Anisotropic chiral Rabi model with a Stark term: which of two sectors lies lower

A doublet (σz = ±1, σ₊ = σ₋† = |↑⟩⟨↓|) couples to untruncated oscillators a and b. In units of a's quantum,
H = a†a + 0.75b†b + 1.5σz − 0.5σz a†a + 0.8(aσ₊ + a†σ₋) + 0.2(b†σ₊ + bσ₋).
E₁ is the lowest energy among the states that H connects to |0,0,↓⟩ (no quanta in a, none in b), and E₂ the same for |0,1,↓⟩. Enclose E₂ − E₁.

Bounds are rounded outwards (lower ones down, upper ones up), and pivots are rounded down. Gaps come from the printed numbers.

First sector. aσ₊ annihilates |0,0,↓⟩, and b†σ₊ and a†σ₋ alternately generate |0,0,↓⟩, |0,1,↑⟩, |1,1,↓⟩, |1,2,↑⟩, |2,2,↓⟩, …. In this chain d(n) = ⟨n|H|n⟩ and β(n) = ⟨n−1|H|n⟩², counting sites from 0.
|j,j,↓⟩: d(2j) = j + 0.75j − 1.5 + 0.5j = 2.25j − 1.5, β(2j) = 0.64j.
|j,j+1,↑⟩: d(2j+1) = j + 0.75(j+1) + 1.5 − 0.5j = 1.25j + 2.25, β(2j+1) = 0.04(j+1).
Thus d = −1.5, 2.25, 0.75, 3.5, 3, 4.75, 5.25, 6, … and β = 0, 0.04, 0.64, 0.08, 1.28, 0.12, 1.92, 0.16, ….

Second sector. aσ₊ annihilates |0,1,↓⟩, and b†σ₊ and a†σ₋ alternately generate |0,1,↓⟩, |0,2,↑⟩, |1,2,↓⟩, |1,3,↑⟩, |2,3,↓⟩, ….
|j,j+1,↓⟩: d(2j) = j + 0.75(j+1) − 1.5 + 0.5j = 2.25j − 0.75, β(2j) = 0.64j.
|j,j+2,↑⟩: d(2j+1) = j + 0.75(j+2) + 1.5 − 0.5j = 1.25j + 3, β(2j+1) = 0.04(j+2).
Thus d = −0.75, 3, 1.5, 4.25, 3.75, 5.5, 6, 6.75, … and β = 0, 0.08, 0.64, 0.12, 1.28, 0.16, 1.92, 0.2, ….

In the first sector, ψ = (20, −1) has Σψ² = 401 and Σdψ² = −600 + 2.25 = −597.75, and the links subtract 2(20√0.04) ≥ 8, so ⟨H⟩ ≤ (−597.75 − 8)/401 ≤ −1.51. For any weight q > 0, a link can lower the energy by at most qψ(n)² + (β/q)ψ(n−1)², by a completed square. So H ≥ diag R, with R(n) = d(n) − q(n) − β(n+1)/q(n+1) and q(0) = 0. In the second sector, q(2j) = 2j and q(2j+1) = j+2 give
R(2j) = 2.25j − 0.75 − 2j − 0.04 = 0.25j − 0.79,
R(2j+1) = 1.25j + 3 − (j+2) − 0.32 = 0.25j + 0.68.
Beyond site 3, R(n) ≥ R(4) = −0.29 ≥ x = −0.774, so there the pivots of H − x, eliminated inwards by p(n) = d(n) − x − β(n+1)/p(n+1), are at least q(n). From q(4) = 4, rounding down:
p(3): 5.024 − 1.28/4 → 4.704
p(2): 2.274 − 0.12/4.704 → 2.248
p(1): 3.774 − 0.64/2.248 → 3.489
p(0): 0.024 − 0.08/3.489 → 0.001
All are positive, so E₂ ≥ −0.774 > −1.51 ≥ E₁.

Conversely, for E₂, ψ = (20, −2, 1) has Σψ² = 405 and Σdψ² = −300 + 12 + 1.5 = −286.5, and the links subtract 2(40√0.08 + 2√0.64) ≥ 25.82, so ⟨H⟩ ≤ (−286.5 − 25.82)/405 ≤ −0.771. For E₁, q(2j) = 2j and q(2j+1) = j+1 give
R(2j) = 2.25j − 1.5 − 2j − 0.04 = 0.25j − 1.54,
R(2j+1) = 1.25j + 2.25 − (j+1) − 0.32 = 0.25j + 0.93.
Beyond site 3, R(n) ≥ R(4) = −1.04 ≥ x = −1.513, and from q(4) = 4:
p(3): 5.013 − 1.28/4 → 4.693
p(2): 2.263 − 0.08/4.693 → 2.245
p(1): 3.763 − 0.64/2.245 → 3.477
p(0): 0.013 − 0.04/3.477 → 0.001
Hence 0.736 ≤ E₂ − E₁ ≤ −0.771 + 1.513 = 0.742.

With more digits, and the two gaps' sum relative to the splitting of about 0.739:
last site kept | E₁ | E₂ | both gaps/splitting | decided | time
1 | [−1.51163, −1.51063] | [−0.7732, −0.7712] | 0.0041 | yes | 10 ms
2 | [−1.511517, −1.511499] | [−0.772947, −0.772913] | 7.0e-5 | yes | 8 ms
3 | [−1.51150630, −1.51150583] | [−0.7729348, −0.7729333] | 2.7e-6 | yes | 10 ms
So 0.7385710 ≤ E₂ − E₁ ≤ 0.7385730 from the last row, against 0.75 without the coupling. The last row's upper states have ⟨a†a⟩ ≈ 4.20e-4, ⟨b†b⟩ ≈ 0.00372 and ⟨σz⟩ ≈ −0.993, against ⟨a†a⟩ ≈ 8.30e-4, ⟨b†b⟩ ≈ 1.01 and ⟨σz⟩ ≈ −0.987 (uncertified).

With the couplings scaled by λ:
λ | E₂ − E₁
0.25 | [0.749, 0.750]
0.5 | [0.747, 0.748]
0.75 | [0.743, 0.744]
1 | [0.738, 0.739]
1.25 | [0.731, 0.732]
1.5 | [0.721, 0.722]
2 | [0.692, 0.693]